A ladder of bounds on the lowest ¹A₁, ³T₂ and ¹T₂ levels of He₄⁶⁺ (regular tetrahedron, R = 2 bohr)

Two electrons move in the continuum around fixed nuclei: He(1), He(2), He(3) and He(4) form a regular tetrahedron of edge R, where R = 2. In atomic units Ĥ = h₁ + h₂ + 1/r₁₂, with h = −∇²/2 − 2/r_He(1) − 2/r_He(2) − 2/r_He(3) − 2/r_He(4). Energies omit the nuclear repulsion, 6·4/2 = 12. The point group is Td, with He(1) at (0.71, 0.71, 0.71), He(2) at (−0.71, −0.71, 0.71), He(3) at (0.71, −0.71, −0.71) and He(4) at (−0.71, 0.71, −0.71). In each of the sectors ¹A₁ (totally symmetric), ³T₂ (transforming like z) and ¹T₂, the levels are E₀ ≤ E₁ ≤ …, with each multiplet counted once. Enclose E₀.

Bounds are rounded outwards (lower ones and ρ down, upper ones up). Percentage gaps come from the printed numbers.

The simplest bound unites the centres. With the hydrogen-like g_A = −∇²/2 − 8/r_A, h = (1/4)g_He(1) + (1/4)g_He(2) + (1/4)g_He(3) + (1/4)g_He(4), so dropping the repulsion and filling each g's shells gives at least −64 for singlets (1s²) and −40 for triplets (1s 2s). The states of h below −1.58 are counted by the eigenvalues above 1 of its Birman–Schwinger kernel. Expanding that in 2024 Sturmians, with a bound on the rest, shows that eigenvalue number 27 is at most 0.966, so there are only 26: 4×a₁ + 5×t₂ + 2×e + t₁. Gaussian orbitals |i⟩ approximate those, and 2×a₁ + t₂ + e more allow for correlation. Bounds on their residuals prove h ≥ Σ eᵢ|i⟩⟨i| − 1.58(1 − P), where P projects on all 33. These are the main ones used below, with their radius about the centre of charge and their e:

orbital | √⟨r²⟩ | e
1a₁ | 1.19 | −5.612
1t₂ | 1.40 | −4.801
2t₂ | 1.76 | −3.070
2a₁ | 1.84 | −3.039
3a₁ | 2.2 | −2.391
3t₂ | 2.6 | −2.316

¹A₁ has 6·7/2 (a₁⊗a₁) + 6·7/2 (t₂⊗t₂) + 3·4/2 (e⊗e) + 1·2/2 (t₁⊗t₁) = 49 configurations. ³T₂ has 6·6 (a₁⊗t₂) + 6·5/2 (t₂⊗t₂) + 6·3 (t₂⊗e) + 6·1 (t₂⊗t₁) + 3·1 (e⊗t₁) = 78 configurations. ¹T₂ has 6·6 (a₁⊗t₂) + 6·7/2 (t₂⊗t₂) + 6·3 (t₂⊗e) + 6·1 (t₂⊗t₁) + 3·1 (e⊗t₁) + 1·2/2 (t₁⊗t₁) = 85 configurations. Without repulsion a configuration has its bare energy, the sum of its e. A state with an electron outside P is only known to lie above −5.612 − 1.58 = −7.192, a ceiling on every bound from these orbitals. Bazley's projection restores part of the repulsion: by Cauchy–Schwarz, 1/r₁₂ is at least the operator that is (Q r₁₂ Q)⁻¹ on a set Q of configurations and 0 elsewhere, so that replacement lowers every level.

Alone in Q, a configuration is lifted by 1/⟨r₁₂⟩, which is less than its true ⟨1/r₁₂⟩, while the others stay at their bare energies. The lowest few are:

sector | configuration | bare | ⟨r₁₂⟩ | bare + 1/⟨r₁₂⟩ | ⟨1/r₁₂⟩
¹A₁ | (1a₁)² | −5.612 − 5.612 = −11.224 | 1.555 | −10.58 | 0.823
¹A₁ | (1t₂)² | −4.801 − 4.801 = −9.602 | 1.372 | −8.87 | 1.14
¹A₁ | 1a₁ 2a₁ | −5.612 − 3.039 = −8.651 | 1.950 | −8.14 | 0.754
¹A₁ | 1a₁ 3a₁ | −5.612 − 2.391 = −8.003 | 2.321 | −7.57 | 0.570
³T₂ | 1a₁ 1t₂ | −5.612 − 4.801 = −10.413 | 1.969 | −9.91 | 0.562
³T₂ | 1a₁ 2t₂ | −5.612 − 3.070 = −8.682 | 2.021 | −8.19 | 0.571
³T₂ | 1a₁ 3t₂ | −5.612 − 2.316 = −7.928 | 2.731 | −7.56 | 0.432
³T₂ | 1t₂ 2t₂ | −4.801 − 3.070 = −7.871 | 2.282 | −7.43 | 0.517
¹T₂ | 1a₁ 1t₂ | −5.612 − 4.801 = −10.413 | 1.440 | −9.72 | 0.948
¹T₂ | (1t₂)² | −4.801 − 4.801 = −9.602 | 1.606 | −8.98 | 0.930
¹T₂ | 1a₁ 2t₂ | −5.612 − 3.070 = −8.682 | 1.940 | −8.17 | 0.671
¹T₂ | 1a₁ 3t₂ | −5.612 − 2.316 = −7.928 | 2.715 | −7.56 | 0.477

With Q made of all configurations of the lowest orbitals (26 s in all), each sector's first two levels are bounded as follows:

orbitals | size of Q in ¹A₁ | E₀ ≥ | E₁ ≥ | size of Q in ³T₂ | E₀ ≥ | E₁ ≥ | size of Q in ¹T₂ | E₀ ≥ | E₁ ≥
1 | 1 | −10.582 | −9.602 | 0 | −10.413 | −8.682 | 0 | −10.413 | −9.602
4 | 2 | −10.544 | −8.762 | 1 | −9.906 | −8.682 | 2 | −9.709 | −8.844
7 | 4 | −10.540 | −8.734 | 3 | −9.900 | −8.187 | 5 | −9.702 | −8.829
8 | 6 | −10.519 | −8.726 | 5 | −9.887 | −8.182 | 7 | −9.701 | −8.819
11 | 10 | −10.518 | −8.709 | 9 | −9.884 | −8.177 | 11 | −9.694 | −8.804
20 | 18 | −10.513 | −8.689 | 27 | −9.878 | −8.167 | 32 | −9.682 | −8.786
26 | 29 | −10.510 | −8.681 | 47 | −9.876 | −8.160 | 53 | −9.679 | −8.781
30 | 40 | −10.507 | −8.659 | 65 | −9.875 | −8.154 | 72 | −9.675 | −8.764
33 | 49 | −10.502 | −8.654 | 78 | −9.873 | −8.152 | 85 | −9.672 | −8.762

For a normalized ψ of K symmetrized correlated Gaussians, λ = ⟨Ĥ⟩ is an upper bound and r = (Ĥ − λ)ψ is the residual. If λ < ρ ≤ E₁, then (Ĥ − E₀)(Ĥ − ρ) ≥ 0, which gives Temple's E₀ ≥ λ − ‖r‖²/(ρ − λ). Even with half its kinetic energy, h is certified to stay above −8.4. So with T the electrons' kinetic energy and any s > 0, Ĥ + c ≥ (T + s)/2 for c = 16.8 + s/2. Dividing the product by Ĥ + c discounts the residual's short wavelengths, and gives the weighted bound E₀ ≥ λ − μ(ρ + c)/(ρ − λ) for a certified μ ≥ 2⟨r|(T + s)⁻¹|r⟩. Both norms are rounded up far enough to cover the rounding of λ.

¹A₁ has ρ = −8.654, s = 5 and c = 19.3:

K | λ | ‖r‖² | μ | Temple's bound | weighted bound | seconds
1 | −10.223 | 6.87 | 0.377 | −14.61 | −12.782 | 0.2
2 | −10.420 | 6.11 | 0.117 | −13.88 | −11.126 | 0.3
4 | −10.460 | 4.00 | 0.0389 | −12.68 | −10.690 | 0.6
8 | −10.4760 | 1.98 | 0.00921 | −11.57 | −10.5299 | 1.5
16 | −10.47980 | 1.15 | 0.00127 | −11.110 | −10.48721 | 4.4
32 | −10.480285 | 0.409 | 0.000121 | −10.705 | −10.480991 | 13
64 | −10.4803295 | 0.169 | 1.22×10⁻⁵ | −10.5729 | −10.4804007 | 51

In the last row ρ − λ = 1.8263295, so the weighted bound subtracts 1.22×10⁻⁵·10.646/1.8263295 ≤ 0.0000712.

³T₂ has ρ = −8.152, s = 5 and c = 19.3:

K | λ | ‖r‖² | μ | Temple's bound | weighted bound | seconds
2 | −9.782 | 8.06 | 0.148 | −14.73 | −10.795 | 0.1
4 | −9.841 | 4.39 | 0.0325 | −12.45 | −10.056 | 0.3
8 | −9.8557 | 2.39 | 0.00893 | −11.26 | −9.9142 | 0.8
16 | −9.8596 | 0.873 | 0.00191 | −10.371 | −9.8721 | 2.0
32 | −9.86057 | 0.459 | 0.000260 | −10.130 | −9.86227 | 5.8
64 | −9.860684 | 0.308 | 4.16×10⁻⁵ | −10.041 | −9.860956 | 18
128 | −9.8606984 | 0.0944 | 5.63×10⁻⁶ | −9.9160 | −9.8607352 | 70

In the last row ρ − λ = 1.7086984, so the weighted bound subtracts 5.63×10⁻⁶·11.148/1.7086984 ≤ 0.0000368.

¹T₂ has ρ = −8.762, s = 5 and c = 19.3:

K | λ | ‖r‖² | μ | Temple's bound | weighted bound | seconds
2 | −9.510 | 8.63 | 0.195 | −21.1 | −12.258 | 0.2
4 | −9.592 | 5.92 | 0.0726 | −16.73 | −10.514 | 0.3
8 | −9.623 | 3.83 | 0.0250 | −14.08 | −9.929 | 0.8
16 | −9.6336 | 1.69 | 0.00564 | −11.58 | −9.7018 | 1.8
32 | −9.63602 | 0.764 | 0.000732 | −10.511 | −9.64485 | 5.3
64 | −9.63630 | 0.325 | 8.46×10⁻⁵ | −10.009 | −9.63732 | 18
128 | −9.636332 | 0.154 | 1.20×10⁻⁵ | −9.813 | −9.636477 | 71

In the last row ρ − λ = 0.874332, so the weighted bound subtracts 1.20×10⁻⁵·10.538/0.874332 ≤ 0.000145.

Here are the lower bounds together. In brackets is each one's gap to the best upper bound, relative to the ionization energy (the ion's ground energy, from a separate trial function, less this level's upper bound: −5.611 + 10.480 = 4.869 for ¹A₁, −5.611 + 9.860 = 4.249 for ³T₂, −5.611 + 9.636 = 4.025 for ¹T₂).

method | ¹A₁ | ³T₂ | ¹T₂
united centres | −64 (1099%) | −40 (709%) | −64 (1351%)
bare | −11.224 (15%) | −10.413 (13%) | −10.413 (19%)
Bazley, one configuration | −10.582 (2.1%) | −9.906 (1.1%) | −9.719 (2.1%)
Bazley, 33 orbitals | −10.502 (0.45%) | −9.873 (0.29%) | −9.672 (0.89%)
Temple | −10.5729 (1.9%) | −9.9160 (1.3%) | −9.813 (4.4%)
weighted | −10.4804007 (0.0015%) | −9.8607352 (0.00087%) | −9.636477 (0.0036%)
E₀ ∈ | [−10.4804007, −10.4803295] | [−9.8607352, −9.8606984] | [−9.636477, −9.636332]

³T₂ − ¹A₁ is in [0.6195943, 0.6197023], and the first row whose bound on ³T₂ proves that order is "bare". ¹T₂ − ¹A₁ is in [0.8438525, 0.8440687], and the first row whose bound on ¹T₂ proves that order is "bare". Adding 12 for the centres puts ¹A₁ above 1.519, at least 5.519 above separated ground-state He⁺ + He⁺ + He²⁺ + He²⁺ (−2 − 2 = −4). Adding 12 for the centres puts ³T₂ above 2.139, at least 6.139 above separated ground-state He⁺ + He⁺ + He²⁺ + He²⁺. The lowest triplet is ³T₂, as the same methods give ³T₁ ≥ −9.093, ³A₁ ≥ −8.131, ³E ≥ −7.895 and at least −7.192 in every other sector. The last trial functions have these means, which are not bounds (Σ runs over the electrons, and equivalent centres are averaged):

state | kinetic energy | r₁₂ | 1/r₁₂ | Σ1/r_He(1)
¹A₁ | 2.844 | 1.76 | 0.678 | 1.750
³T₂ | 3.969 | 2.04 | 0.539 | 1.796
¹T₂ | 4.078 | 1.85 | 0.654 | 1.796